Spectral gap of a quantum graph with 14 vertices and 16 wires

The wires are AB, AI, BG, BJ, CK, DF, EF, EG, FH, GL, HI, HM, IN of length 1; AC, CD, DE of length 2. The Hamiltonian is −d²/dx², with ψ continuous and outgoing slopes that add up to zero at each vertex, so λ₁ = 0. Bound the gap λ₂. Which wire's length matters most?

Bounds are rounded outwards (lower ones down, upper ones up). Percentages and ratios come from the printed bounds.

Cutting BJ, CK, GL, HM or IN disconnects the graph, so rearrangement compares it only with an interval of the same length 19 (Nicaise): λ₂ ≥ π²/361 ≥ 0.0273.

From above, take ψ linear on each wire, with A = 0, B = −4, C = 9, D = 2, E = −2, F = −1, G = −5, H = −2, I = −2, J = −5, K = 11, L = −6, M = −3, N = −2.

wire | ℓ | ∫ψ′² | ∫ψ | ∫ψ²
AB | 1 | 16 | −2 | 16/3
AC | 2 | 81/2 | 9 | 54
AI | 1 | 4 | −1 | 4/3
BG | 1 | 1 | −9/2 | 61/3
BJ | 1 | 1 | −9/2 | 61/3
CD | 2 | 49/2 | 11 | 206/3
CK | 1 | 4 | 10 | 301/3
DE | 2 | 8 | 0 | 8/3
DF | 1 | 9 | 1/2 | 1
EF | 1 | 1 | −3/2 | 7/3
EG | 1 | 9 | −7/2 | 13
FH | 1 | 1 | −3/2 | 7/3
GL | 1 | 1 | −11/2 | 91/3
HI | 1 | 0 | −2 | 4
HM | 1 | 1 | −5/2 | 19/3
IN | 1 | 0 | −2 | 4
all | 19 | 121 | 0 | 1009/3

Its mean is zero, so λ₂ ≤ 121/(1009/3) = 363/1009 ≤ 0.3598.

On all such functions, ∫ψ′² − 0.33∫ψ² has the diagonal (2.06, 2.67, 1.45, 1.45, 2.06, 2.67, 2.67, 2.67, 2.67, 0.89, 0.89, 0.89, 0.89, 0.89) and the off-diagonals −1.055 for ℓ = 1 and −0.61 for ℓ = 2. Of its pivots 2.06, 2.13, 1.22, 1.15, 1.74, 0.193, −4.76, 4.41, 2.24, 0.394, 0.393, 0.149, 0.303, 0.220, one is negative, so these functions' gap exceeds 0.33. The rest of a general ψ vanishes at the vertices, adds its energy without a cross term, and costs at least π²/4. By Cauchy–Schwarz, 1/λ₂ ≤ 1/0.33 + 4/π², so λ₂ ≥ 0.2910. Dividing the wires into equal elements, the same two arguments give:

length | nodes | lower | upper | width/upper | time
1 | 17 | 0.333 | 0.346 | 3.8% | 1 ms
1/2 | 36 | 0.3352 | 0.3381 | 0.86% | 3 ms
1/4 | 74 | 0.33560 | 0.33633 | 0.22% | 4 ms
1/8 | 150 | 0.33570 | 0.33589 | 0.057% | 20 ms

On a wire of length ℓ, a solution of energy k² is fixed by its end values, which allows an exact count. The number of levels below k² is Σ⌊kℓ/π⌋ plus the number of negative Gaussian pivots of the vertex matrix with diagonal Σ cot kℓ and off-diagonals −1/sin kℓ.

Here every kℓ is below π, so only the pivots count.

k | pivots, A to N | count
0.57942 | 3.49, 3.63, 1.97, 1.80, 2.83, −0.312, 17.2, 6.02, 3.48, 0.574, 0.568, 0.059, 0.321, 0.00093 | 1
0.57943 | 3.49, 3.63, 1.97, 1.80, 2.83, −0.313, 17.1, 6.02, 3.48, 0.574, 0.568, 0.059, 0.321, −0.00022 | 2

The count alone gives 0.335727 ≤ λ₂ ≤ 0.335740, and its lower bound is 12 times the first one.

Shortening a wire cannot lower λ₂. Here each in turn loses a length of 1/2.

wire | trial ψ at its vertices | new λ₂ ≥ | new λ₂ ≤ | change of midpoint
AC | 0, 9 | 0.38271 | 0.38272 | +14%
CD | 9, 2 | 0.37251 | 0.37252 | +11%
AB | 0, −4 | 0.34852 | 0.34853 | +3.8%
DE | 2, −2 | 0.34433 | 0.34434 | +2.6%
DF | 2, −1 | 0.35014 | 0.35016 | +4.3%
EG | −2, −5 | 0.34582 | 0.34583 | +3.0%
AI | 0, −2 | 0.33856 | 0.33857 | +0.84%
CK | 9, 11 | 0.38075 | 0.38076 | +13%
BG | −4, −5 | 0.34399 | 0.34400 | +2.5%
BJ | −4, −5 | 0.34214 | 0.34215 | +1.9%
EF | −2, −1 | 0.33891 | 0.33892 | +0.95%
FH | −1, −2 | 0.33809 | 0.33810 | +0.70%
GL | −5, −6 | 0.34533 | 0.34534 | +2.9%
HM | −2, −3 | 0.33789 | 0.33790 | +0.64%
HI | −2, −2 | 0.33762 | 0.33763 | +0.56%
IN | −2, −2 | 0.33738 | 0.33739 | +0.49%

Among these, the largest rise is 14%, for AC.